H₄³⁺ as a chain of two pairs: a lower bound from the local energy of a combination of Slater functions

An electron moves around these fixed nuclei, with positions (x, y, z) in bohr:
  1: charge 1 at (0, 0, −2.8)
  2: charge 1 at (0, 0, −1.2)
  3: charge 1 at (0, 0, 1.2)
  4: charge 1 at (0, 0, 2.8)
E is the ground-state energy. In atomic units, without the constant repulsion between the nuclei, H = −∇²/2 + V, where V is the sum over the nuclei of −(charge)/(distance from the nucleus). Write Δ for ∇².
A variational calculation with many Gaussians gives E ≈ −1.8530 (computed). The task is to prove a lower bound without a basis set.

Terms that are alike share a coefficient, and are written as sums:
  Σ is over all the nuclei
  Σ_A is over nuclei 1 and 4
  Σ_B is over nuclei 2 and 3
  Σ_K is over the pairs (1, 2) and (4, 3), 1.6 apart
  Σ_L is over the pair (2, 3), 2.4 apart
Inside a sum, a is the electron's distance from the first nucleus and b from the second. So |∇a| = 1 and Δa = 2/a, and c = ∇a·∇b is the cosine of the angle between the directions to the two nuclei. Also r² = x² + y² + z².

For a positive function P, which may have cusps but no kink across a surface, the local energy of φ = P is
  W = Hφ/φ = V − ΔP/(2P).
For any state ψ, integration by parts gives ⟨ψ|H − W|ψ⟩ = ∫|∇ψ − ψ∇φ/φ|²/2 ≥ 0, so E ≥ inf W (Barta's inequality). If P is a linear combination of fixed functions, W ≥ a given bound is one linear constraint on the coefficients for each point, so the best bound comes from linear programs, and needs no integrals. Only a few constraints are active. Adding a multiple of f to P changes W at the rate ((V − W)f − Δf/2)/P. The sum of these rates, weighted by the active constraints' Lagrange multipliers, is the rate at which the best bound starts to change, so it gives the coefficient's sign. The exception is an f that outgrows P far away, as a negative coefficient would then make P negative. Limits are for ε → 0⁺. Where W diverges, the constraint is that its leading coefficient is not negative, and the rates are those of that coefficient. The rates use the printed coefficients. Multipliers and optimized values are only computed. The multipliers add up to 1, apart from those where W diverges, and negligible ones are left out. “Proved” means that P > 0 and W ≥ the bound were verified for all configurations by interval arithmetic on boxes, with 1/r as a coordinate far away, and with each pole bounded through its coefficient. Proved bounds are rounded down, and the gaps and their percentages come from the bounds and E as printed.

Far away, W tends to −k²/2 if P falls off as exp(−kr), so the bound can only approach E if k ≤ √(−2E) ≈ 1.93. Start with equal orbitals on all the nuclei, P = Σ(exp(−1.7a)). At a nucleus, W has a pole with coefficient 1.7/P minus the charge. For one nucleus of each kind:
  nucleus 1: P ≈ 1.067, coefficient 0.593
  nucleus 2: P ≈ 1.084, coefficient 0.568
No pole is negative, and E ≥ −2.46 is proved, which leaves a gap of 0.61 to the computed E. W is lowest at (0, 0, 0), 1.2 from nuclei 2 and 3, which is constraint (1).

Each new term comes from a scan of simple ones, with exponents and constants sized from the variational calculation. Every candidate in turn is added, with all the coefficients roughly optimized, and is set aside if that fails or makes them very large. One of the rest is picked by how close its bound comes to the computed E, with a penalty for a long formula. The other candidates shown are sampled afterwards, favouring those that gain, but leaving out any that beat it or nearly tie. Pairs of the candidates shown are tried too, though some may be skipped. A pair is kept only if it looks clearly better than those tried that include the term picked and have no tiny coefficient. The search also tries dropping a term that it added earlier. These tries are reported only when they are adopted.

Round 1. About 70 candidates are tried for a term βf, including these:
  f = Σ_K(exp(−1.36a − 0.34b)), Δf = Σ_K((−2.72/a − 0.68/b + 0.1156(17 + 8c)) exp(−1.36a − 0.34b)).
  f = Σ_B(exp(−1.7a)/(3 + a)), Δf = Σ_B((−3.4/(a(3 + a)) + 2.89/(3 + a) − 2/(a(3 + a)²) + 3.4/(3 + a)² + 2/(3 + a)³) exp(−1.7a)).
  f = Σ_B(a² exp(−3a)), Δf = Σ_B((6 − 18a + 9a²) exp(−3a)).
  f = r² exp(−1.7√(1 + r²)), Δf = (6 + 2.89r⁴/(1 + r²) + 1.7r⁴/((1 + r²)√(1 + r²)) − 11.9r²/√(1 + r²)) exp(−1.7√(1 + r²)). It outgrows P far away, so β ≥ 0.
  f = z² exp(−3√(1 + r²)), Δf = (2 + 9r²z²/(1 + r²) + 3r²z²/((1 + r²)√(1 + r²)) − 21z²/√(1 + r²)) exp(−3√(1 + r²)).
  f = Σ_K(exp(−0.85a − 0.85b)), Δf = Σ_K((−1.7/a − 1.7/b + 1.445(1 + c)) exp(−0.85a − 0.85b)).
  f = Σ_B(a exp(−1.7a)), Δf = Σ_B((2/a − 6.8 + 2.89a) exp(−1.7a)). It outgrows P far away, so β ≥ 0.
With all the coefficients optimized again:
  f | rate at (1) | best β | bound
  Σ_K(exp(−1.36a − 0.34b)) | −0.064 | −0.18 | −2.45
  Σ_B(exp(−1.7a)/(3 + a)) | −0.048 | −1.5 | −2.36
  Σ_B(a² exp(−3a)) | 0.28 | 0.88 | −2.27
  r² exp(−1.7√(1 + r²)) | −2.0 | no gain (meaning under about 1% of what is left to gain)
  z² exp(−3√(1 + r²)) | −0.18 | −2.8 | −2.35
  Σ_K(exp(−0.85a − 0.85b)) | −0.085 | −0.12 | −2.45
  Σ_B(a exp(−1.7a)) | 0.87 | 0.59 | −2.26
Keep Σ_B(a exp(−1.7a)), so that P = Σ(exp(−1.7a)) + β Σ_B(a exp(−1.7a)).
With β = 0.59, E ≥ −2.27 is proved, which leaves a gap of 0.42.
At the optimum, the active constraints are:
  (1) (0, 0, 2.03), 0.77 from nucleus 4: multiplier 1
  (2) (ε, 0, 1.2), on nucleus 3: the coefficient of 1/ε in W, multiplier 0.12

Round 2. About 70 candidates are tried for a term γf, including these:
  f = Σ_K(exp(−1.36a − 0.34b)).
  f = Σ_K(exp(−1.7b)/(1 + a)), Δf = Σ_K((−3.4/(b(1 + a)) + 2.89/(1 + a) − 2/(a(1 + a)²) + 3.4c/(1 + a)² + 2/(1 + a)³) exp(−1.7b)).
  f = Σ_K(exp(−1.7a)/(1 + b)), Δf = Σ_K((−3.4/(a(1 + b)) + 2.89/(1 + b) − 2/(b(1 + b)²) + 3.4c/(1 + b)² + 2/(1 + b)³) exp(−1.7a)).
  f = Σ_A(a exp(−1.7a)), Δf = Σ_A((2/a − 6.8 + 2.89a) exp(−1.7a)).
  f = Σ_K((a² − b²) exp(−3a)), Δf = Σ_K((−18a + 6b²/a + 9a² − 9b² + 12bc) exp(−3a)).
With all the coefficients optimized again:
  f | rates at (1), (2) | weighted sum | best γ | bound
  Σ_K(exp(−1.36a − 0.34b)) | 0.37, −0.070 | 0.36 | 0.31 | −2.18
  Σ_K(exp(−1.7b)/(1 + a)) | 0.26, 0.24 | 0.29 | 0.44 | −2.16
  Σ_K(exp(−1.7a)/(1 + b)) | 0.30, −0.00041 | 0.30 | 0.40 | −2.16
  Σ_A(a exp(−1.7a)) | 0.17, −0.099 | 0.16 | 0.56 | −2.20
  Σ_K((a² − b²) exp(−3a)) | 1.5, −0.019 | 1.5 | 0.089 | −2.15
Keep Σ_K((a² − b²) exp(−3a)), so that P = Σ(exp(−1.7a)) + β Σ_B(a exp(−1.7a)) + γ Σ_K((a² − b²) exp(−3a)).
With γ = 0.09 and β = 0.58, E ≥ −2.16 is proved, which leaves a gap of 0.31.
At the optimum, the active constraints are:
  (1) (0, 0, 0), 1.2 from nuclei 2 and 3: multiplier 0.98
  (2) (0, 0, 1.9), 0.70 from nucleus 3: multiplier 0.02
  (3) (ε, 0, 1.2), on nucleus 3: the coefficient of 1/ε in W, multiplier 0.33

Round 3. So far k = 1.7. Try other values in P = Σ(exp(−ka)) + β Σ_B(a exp(−ka)) + γ Σ_K((a² − b²) exp(−3a)), optimizing the coefficients for each:
  k = 1.3: −2.251
  k = 1.5: −2.204
  k = 1.6: −2.167
  k = 1.7: −2.152
  k = 1.8: −2.169
  k = 1.9: −2.194
So k stays at 1.7.

Round 4. About 70 candidates are tried for a term δf, including these:
  f = Σ_K(exp(−1.7b)/(1 + a)).
  f = Σ_K(b exp(−1.7a)), Δf = Σ_K((2/b − 3.4b/a + 2.89b − 3.4c) exp(−1.7a)).
  f = Σ_B(exp(−6a)), Δf = Σ_B((36 − 12/a) exp(−6a)).
  f = Σ_L((a² − b²) exp(−3a) + (b² − a²) exp(−3b)), Δf = Σ_L((−18a + 6b²/a + 9a² − 9b² + 12bc) exp(−3a) + (6a²/b − 18b − 9a² + 12ac + 9b²) exp(−3b)).
  f = Σ_L(ab exp(−3a − 3b)), Δf = Σ_L((2a/b + 2b/a − 6a(2 + c) − 6b(2 + c) + 2c + 18ab(1 + c)) exp(−3a − 3b)).
  f = Σ_A(a² exp(−1.7a)), Δf = Σ_A((6 − 10.2a + 2.89a²) exp(−1.7a)). It outgrows P far away, so δ ≥ 0.
With all the coefficients optimized again:
  f | rates at (1), (2), (3) | weighted sum | best δ | bound
  Σ_K(exp(−1.7b)/(1 + a)) | −0.101, 0.303, 0.236 | −0.015 | no gain
  Σ_K(b exp(−1.7a)) | −0.015, −1.1, −0.062 | −0.057 | no gain
  Σ_B(exp(−6a)) | −0.043, −0.23, 4.5 | 1.4 | 0.042 | −2.128
  Σ_L((a² − b²) exp(−3a) + (b² − a²) exp(−3b)) | 1.7, −0.75, −10 | −1.6 | −0.034 | −2.113
  Σ_L(ab exp(−3a − 3b)) | 0.0096, −0.00021, −0.0016 | 0.0089 | 2.1 | −2.134
  Σ_A(a² exp(−1.7a)) | −0.068, −0.12, −0.17 | −0.13 | no gain
Some of their pairs, including the one that looked best, as δf + ηg:
  f | g | best δ, η | bound
  Σ_B(exp(−6a)) | Σ_L((a² − b²) exp(−3a) + (b² − a²) exp(−3b)) | 0.0099, −0.032 | −2.110
  Σ_B(exp(−6a)) | Σ_L(ab exp(−3a − 3b)) | 0.041, −2.6 | −2.127
  Σ_K(exp(−1.7b)/(1 + a)) | Σ_L(ab exp(−3a − 3b)) | 0.28, 22 | −2.064
  Σ_K(b exp(−1.7a)) | Σ_L((a² − b²) exp(−3a) + (b² − a²) exp(−3b)) | −0.062, −0.033 | −2.110
Keep Σ_K(exp(−1.7b)/(1 + a)) and Σ_L(ab exp(−3a − 3b)), so that P = Σ(exp(−1.7a)) + β Σ_B(a exp(−1.7a)) + γ Σ_K((a² − b²) exp(−3a)) + δ Σ_K(exp(−1.7b)/(1 + a)) + η Σ_L(ab exp(−3a − 3b)).
With η = 20, δ = 0.3, γ = 0.1 and β = 0.63, E ≥ −2.07 is proved, which leaves a gap of 0.22.

Round 5. The term Σ_K((a² − b²) exp(−3a)) now adds little, as the others alone can reach −2.069.
Drop it, so that P = Σ(exp(−1.7a)) + β Σ_B(a exp(−1.7a)) + δ Σ_K(exp(−1.7b)/(1 + a)) + η Σ_L(ab exp(−3a − 3b)).
With η = 30, δ = 2 and β = 1.05, E ≥ −2.08 is proved, which leaves a gap of 0.23.

Round 6. About 70 candidates are tried for a term γf, including these:
  f = Σ_K((a − b) exp(−1.7a)), Δf = Σ_K((2/a − 3.4(a − b)/a − 2/b + 3.4(c − 1) + 2.89(a − b)) exp(−1.7a)).
  f = Σ_K(exp(−0.85a − 0.85b)).
  f = Σ_K(b² exp(−1.7a)), Δf = Σ_K((6 − 3.4b²/a + 2.89b² − 6.8bc) exp(−1.7a)). It outgrows P far away, so γ ≥ 0.
  f = Σ_B(a exp(−3a)), Δf = Σ_B((2/a − 12 + 9a) exp(−3a)).
With all the coefficients optimized again:
  f | best γ | bound
  Σ_K((a − b) exp(−1.7a)) | 0.10 | −2.067
  Σ_K(exp(−0.85a − 0.85b)) | no gain
  Σ_K(b² exp(−1.7a)) | no gain
  Σ_B(a exp(−3a)) | −1.1 | −2.024
Keep Σ_B(a exp(−3a)), so that P = Σ(exp(−1.7a)) + β Σ_B(a exp(−1.7a)) + δ Σ_K(exp(−1.7b)/(1 + a)) + η Σ_L(ab exp(−3a − 3b)) + γ Σ_B(a exp(−3a)).
With γ = −1.1, η = 90, δ = 2 and β = 1, E ≥ −2.026 is proved, which leaves a gap of 0.17.

In all, P = Σ(exp(−1.7a)) + Σ_B(a exp(−1.7a)) + 2 Σ_K(exp(−1.7b)/(1 + a)) + 90 Σ_L(ab exp(−3a − 3b)) − 1.1 Σ_B(a exp(−3a))
gives E ≥ −2.026. The gap is 9.3% of the binding energy, −E.